Density-matrix bounds for plumbane (PbH₄) as the Pb–H1 bond stretches, (8e, 8o)

The model geometry is Td, with these bond lengths in Å: each Pb–H 1.76. From there Pb–H1 is set to r = 1.5, 1.76, 2.1, 2.6, 3, 3.5 and 4.4 Å, the pieces moving rigidly. At each point H is the Coulomb Hamiltonian of 8 electrons in the 8 natural orbitals of a ¹A′ CASSCF/def2-SVP (core potential on Pb) solution, with 9 inner orbitals (6 a′, 3 a″) kept full. This finite model is defined by its integrals in double precision, and its lower bounds say nothing about the continuum.

Orbitals at 1.76 Å (Cs labels; main atomic weights):
1 (a′): σ(Pb–H); Pb 6s 61%, H 1s 37%
2 (a′): σ(Pb–H); Pb 6p 40%, H3/H4 1s 27%, H2 1s 26%
3 (a′): σ(Pb–H1, Pb–H2); Pb 6p 40%, H1 1s 39%
4 (a″): σ(Pb–H3, Pb–H4); H3/H4 1s 58%, Pb 6p 40%
5 (a′): σ*(Pb–H); H 1s 59%, Pb 6s 38%
6 (a′): σ*(Pb–H); Pb 6p 55%, H3/H4 1s 20%
7 (a′): σ*(Pb–H1, Pb–H2); Pb 6p 55%, H1 1s 25%
8 (a″): σ*(Pb–H3, Pb–H4); Pb 6p 55%, H3/H4 1s 40%

E(r) is H's lowest singlet eigenvalue, in millihartree (mEh) from −194.064 hartree. The correlation energy will mean its depth below the restricted Hartree–Fock solution of H that is reached from Φ, the closed-shell determinant of these orbitals with most weight in that state. How do the lower bounds hold up along this path, and do MP2 or coupled cluster fall below them?

Energy bounds are rounded outwards (lower ones down, upper ones up), and MP2, CCSD and CCSD(T) energies towards E. The bounds' gaps, and the percentages that follow, come from the printed numbers.

⟨H⟩ is linear in the one- and two-electron density matrices (the moments), so its minimum under conditions that every state obeys is a lower bound, here certified in interval arithmetic. The minimizing moments are called the optimum. With annihilators a, occupations n = a†a and their total N, ⟨B†B⟩ ≥ 0 for any linear combination B of monomials aa (D), a†a† (Q) or a†a (G). For aaa (T1) or a†aa (T2), the three-electron terms cancel in ⟨B†B + BB†⟩ ≥ 0. The moments are spin-invariant, and obey the sum rules ⟨X(N − 8)⟩ = ⟨XS_z⟩ = 0 for X = 1 or a†a.

Full CI gives the trial state Ψ (¹A′), which is numerically exact, so the gaps below are the lower bounds' own slack.
r | natural occupations | weight of Φ | correlation energy | E ≤
1.5 Å | 1.99 1.97 1.96 1.96 0.05 0.03 0.03 0.02 | 0.94 | 64.1 | −41.817
1.76 Å | 1.99 1.96 1.96 1.96 0.05 0.02 0.02 0.02 | 0.94 | 67.9 | −68.438
2.1 Å | 1.98 1.96 1.96 1.93 0.08 0.03 0.02 0.02 | 0.92 | 75.4 | −54.826
2.6 Å | 1.98 1.96 1.96 1.83 0.18 0.04 0.03 0.03 | 0.87 | 92.4 | −16.829
3 Å | 1.98 1.96 1.96 1.68 0.32 0.04 0.03 0.03 | 0.80 | 112 | 6.302
3.5 Å | 1.98 1.96 1.96 1.45 0.55 0.04 0.03 0.03 | 0.69 | 144 | 21.656
4.4 Å | 1.98 1.96 1.96 1.16 0.85 0.04 0.03 0.03 | 0.55 | 194 | 28.857

Lower bounds, with each gap as a share of the correlation energy:
r | DQ | DQG | DQG+T1 | DQG+T1+T2
1.5 Å | −101.7 (93%) | −49.70 (12%) | −43.329 (2.4%) | −41.875 (0.090%)
1.76 Å | −130.5 (91%) | −77.02 (13%) | −70.130 (2.5%) | −68.506 (0.10%)
2.1 Å | −118.2 (84%) | −64.13 (12%) | −56.729 (2.5%) | −54.910 (0.11%)
2.6 Å | −81.4 (70%) | −26.97 (11%) | −19.08 (2.4%) | −16.951 (0.13%)
3 Å | −61.8 (61%) | −4.33 (9.5%) | 3.80 (2.2%) | 6.148 (0.14%)
3.5 Å | −51.1 (51%) | 10.90 (7.5%) | 19.01 (1.8%) | 21.476 (0.13%)
4.4 Å | −48.7 (40%) | 18.41 (5.4%) | 26.24 (1.3%) | 28.667 (0.098%)
mean seconds | 0.3 | 0.6 | 1.4 | 9.0

Next is the DQG optimum, uncertified. An eigenvalue is the least value of a condition's mean square over B with coefficients of norm 1 (– if above −10⁻⁵).
r | DQG gap | largest difference from Ψ's occupations | T1 eigenvalue | T2 eigenvalue | gap closed by T1
1.5 Å | 7.883 | 0.010 | −0.0084 | −0.014 | 81%
1.76 Å | 8.582 | 0.013 | −0.0093 | −0.015 | 80%
2.1 Å | 9.304 | 0.013 | −0.010 | −0.016 | 80%
2.6 Å | 10.141 | 0.013 | −0.011 | −0.017 | 78%
3 Å | 10.632 | 0.014 | −0.012 | −0.018 | 76%
3.5 Å | 10.756 | 0.014 | −0.013 | −0.020 | 75%
4.4 Å | 10.447 | 0.014 | −0.014 | −0.020 | 75%

At 1.76 Å, Ψ has the leading weights |22220000⟩ 0.937, |21211001⟩ 0.0059, |21121010⟩ 0.0041 (digits are occupations of that point's natural orbitals, in order). The DQG optimum violates T2, for example on orbitals 1 [σ(Pb–H)], 4 [σ(Pb–H3, Pb–H4)], 5 [σ*(Pb–H)] and 8 [σ*(Pb–H3, Pb–H4)]. Take B₁ = a†₈↓a₄↑a₁↑ and B₂ = a†₁↓a₅↑a₁↑ (braces are anticommutators).
rounded mean of | Ψ | DQG
{B₁†, B₁} = n₁↑n₄↑(1−n₈↓) + (1−n₁↑)(1−n₄↑)n₈↓ = n₈↓ + n₁↑n₄↑ − n₁↑n₈↓ − n₄↑n₈↓ | 0.9706 | 0.9829
{B₂†, B₂} = n₁↑(1−n₁↓)n₅↑ + (1−n₁↑)n₁↓(1−n₅↑) | 0.0048 | −0.0004
{B₁†, B₂} = [n₁↑ + (1−n₁↑)]a†₁↓a†₄↑a₈↓a₅↑ = a†₁↓a†₄↑a₈↓a₅↑ | −0.0258 | −0.0366
The last column's −0.0004 for B₂ is already impossible, and the cross term makes it worse. For B = B₁ + 16B₂, ⟨B†B + BB†⟩ = 0.9829 − 256×0.0004 − 32×0.0366 = −0.2907, against 1.3738 in Ψ. Alone, this 2×2 block gives E ≥ −76.98, closing 0.5% of the gap.

That optimum also violates T1, for example on orbitals 1, 2 [σ(Pb–H)], 4 [σ(Pb–H3, Pb–H4)], 6 [σ*(Pb–H)] and 8 [σ*(Pb–H3, Pb–H4)]. Take B₁ = a₄↓a₂↑a₁↑ and B₂ = a₈↑a₆↓a₁↑.
rounded mean of | Ψ | DQG
{B₁†, B₁} = n₁↑n₂↑n₄↓ + (1−n₁↑)(1−n₂↑)(1−n₄↓) = 1 − n₁↑ − n₂↑ − n₄↓ + n₁↑n₂↑ + n₁↑n₄↓ + n₂↑n₄↓ | 0.9617 | 0.9720
{B₂†, B₂} = n₁↑n₆↓n₈↑ + (1−n₁↑)(1−n₆↓)(1−n₈↑) | 0.0065 | 0.0005
{B₁†, B₂} = [n₁↑ + (1−n₁↑)]a†₂↑a†₄↓a₈↑a₆↓ = a†₂↑a†₄↓a₈↑a₆↓ | 0.0320 | 0.0467
In the last column the cross term's size exceeds the Cauchy–Schwarz limit √(0.9720×0.0005) = 0.0220. For B = B₁ − 14B₂, ⟨B†B + BB†⟩ = 0.9720 + 196×0.0005 − 28×0.0467 = −0.2376, against 1.3397 in Ψ. Alone, this 2×2 block gains next to nothing.

At 3.5 Å, where the DQG gap is largest in mEh, Ψ has the leading weights |22220000⟩ 0.688, |22202000⟩ 0.260, |21120101⟩ 0.0031. The DQG optimum violates T1, for example on orbitals 1 [σ(Pb–H)], 4 [σ(Pb–H1)], 5 [σ*(Pb–H1)] and 6 [σ*(Pb–H)]. Take B₁ = a₆↑a₄↑a₁↓ and B₂ = a₅↑a₄↑a₁↓.
rounded mean of | Ψ | DQG
{B₁†, B₁} = n₁↓n₄↑n₆↑ + (1−n₁↓)(1−n₄↑)(1−n₆↑) = 1 − n₁↓ − n₄↑ − n₆↑ + n₁↓n₄↑ + n₁↓n₆↑ + n₄↑n₆↑ | 0.0139 | 0.0106
{B₂†, B₂} = n₁↓n₄↑n₅↑ + (1−n₁↓)(1−n₄↑)(1−n₅↑) | 0.0052 | 0.0065
{B₁†, B₂} = [n₁↓n₄↑ − (1−n₁↓)(1−n₄↑)]a†₆↑a₅↑ = −(1 − n₁↓ − n₄↑)a†₆↑a₅↑ | −0.0068 | −0.0118
In the last column the cross term's size exceeds the Cauchy–Schwarz limit √(0.0106×0.0065) = 0.0083. For B = B₁ + B₂, ⟨B†B + BB†⟩ = 0.0106 + 0.0065 − 2×0.0118 = −0.0065, against 0.0055 in Ψ. Alone, this 2×2 block gives E ≥ 10.95, closing 0.5% of the gap.

That optimum also violates T2, for example on orbitals 1 [σ(Pb–H)], 5 [σ*(Pb–H1)] and 6 [σ*(Pb–H)]. Take B₁ = a†₅↓a₅↑a₁↑ and B₂ = a†₅↓a₆↑a₁↑.
rounded mean of | Ψ | DQG
{B₁†, B₁} = n₁↑n₅↑(1−n₅↓) + (1−n₁↑)(1−n₅↑)n₅↓ = n₅↓ + n₁↑n₅↑ − n₁↑n₅↓ − n₅↑n₅↓ | 0.0045 | 0.0076
{B₂†, B₂} = n₁↑(1−n₅↓)n₆↑ + (1−n₁↑)n₅↓(1−n₆↑) | 0.0131 | 0.0060
{B₁†, B₂} = [n₁↑(1−n₅↓) − (1−n₁↑)n₅↓]a†₅↑a₆↑ = (n₁↑ − n₅↓)a†₅↑a₆↑ | −0.0057 | −0.0100
In the last column the cross term's size exceeds the Cauchy–Schwarz limit √(0.0076×0.0060) = 0.0068. For B = B₁ + B₂, ⟨B†B + BB†⟩ = 0.0076 + 0.0060 − 2×0.0100 = −0.0064, against 0.0062 in Ψ. Alone, this 2×2 block gives E ≥ 10.95, closing 0.5% of the gap.

At 4.4 Å, Ψ has the leading weights |22220000⟩ 0.549, |22202000⟩ 0.399, |21120101⟩ 0.0025. The DQG optimum violates T1, for example on orbitals 1 [σ(Pb–H)], 2 [σ(Pb–H2)], 3 [σ(Pb–H3, Pb–H4)], 5 [σ*(Pb–H1)], 6 [σ*(Pb–H)], 7 [σ*(Pb–H2)] and 8 [σ*(Pb–H3, Pb–H4)]. Take B₁ = a₆↑a₅↑a₁↓, B₂ = a₈↑a₆↑a₃↓ and B₃ = a₇↑a₆↑a₂↓.
rounded mean of | Ψ | DQG
{B₁†, B₁} = n₁↓n₅↑n₆↑ + (1−n₁↓)(1−n₅↑)(1−n₆↑) = 1 − n₁↓ − n₅↑ − n₆↑ + n₁↓n₅↑ + n₁↓n₆↑ + n₅↑n₆↑ | 0.0098 | 0.0037
{B₂†, B₂} = n₃↓n₆↑n₈↑ + (1−n₃↓)(1−n₆↑)(1−n₈↑) | 0.0047 | 0.0019
{B₃†, B₃} = n₂↓n₆↑n₇↑ + (1−n₂↓)(1−n₆↑)(1−n₇↑) | 0.0047 | 0.0019
{B₁†, B₂} = −[n₆↑ + (1−n₆↑)]a†₁↓a†₅↑a₈↑a₃↓ = −a†₁↓a†₅↑a₈↑a₃↓ | −0.0012 | −0.0036
{B₁†, B₃} = −[n₆↑ + (1−n₆↑)]a†₁↓a†₅↑a₇↑a₂↓ = −a†₁↓a†₅↑a₇↑a₂↓ | −0.0012 | −0.0036
{B₂†, B₃} = [n₆↑ + (1−n₆↑)]a†₃↓a†₈↑a₇↑a₂↓ = a†₃↓a†₈↑a₇↑a₂↓ | −0.0024 | −0.0010
For B = B₁ + B₂ + B₃, the last column gives ⟨B†B + BB†⟩ = 0.0037 + 0.0019 + 0.0019 − 2×0.0036 − 2×0.0036 − 2×0.0010 = −0.0089, against 0.0096 in Ψ. Alone, this 3×3 block, the better of two tried, gives E ≥ 18.43, closing 0.2% of the gap.

MP2, CCSD (iterated from the CISD amplitudes) and CCSD(T) are floating-point values for the same H, on the restricted Hartree–Fock solution that Φ relaxes to. A value below a lower bound is marked with the first rung that shows it. Unmarked values lie above E.
r | HOMO–LUMO gap (hartree) | MP2 | CCSD | CCSD(T)
1.5 Å | 0.73 | −18.8 | −41.30 | −41.640
1.76 Å | 0.70 | −43.4 | −67.77 | −68.20
2.1 Å | 0.58 | −25.7 | −53.88 | −54.48
2.6 Å | 0.42 | 22.1 | −15.20 | −16.24
3 Å | 0.33 | 56.6 | 8.8 | 7.12
3.5 Å | 0.25 | 87.4 | 25.6 | 22.49
4.4 Å | 0.16 | 103.9 | 34.7 | 28.60 < DQG+T1+T2
CCSD(T) is below this H's exact energy at 4.4 Å, by at least 28.667 − 28.60 = 0.067 mEh (0.035% of the correlation energy).

One point's lower bound and another's upper bound enclose E(4.4 Å) − E(1.76 Å), which the trial energies put at 97.295.
conditions | at least | at most | width over that
DQG | 18.41 − (−68.438) = 86.848 | 28.857 − (−77.02) = 105.877 | 20%
DQG+T1 | 26.24 − (−68.438) = 94.678 | 28.857 − (−70.130) = 98.987 | 4.4%
DQG+T1+T2 | 28.667 − (−68.438) = 97.105 | 28.857 − (−68.506) = 97.363 | 0.27%
DQG proves that 1.76 Å is the lowest of these points in this orbital space, whereas DQ cannot rule out 1.5 Å, 2.1 Å or 2.6 Å.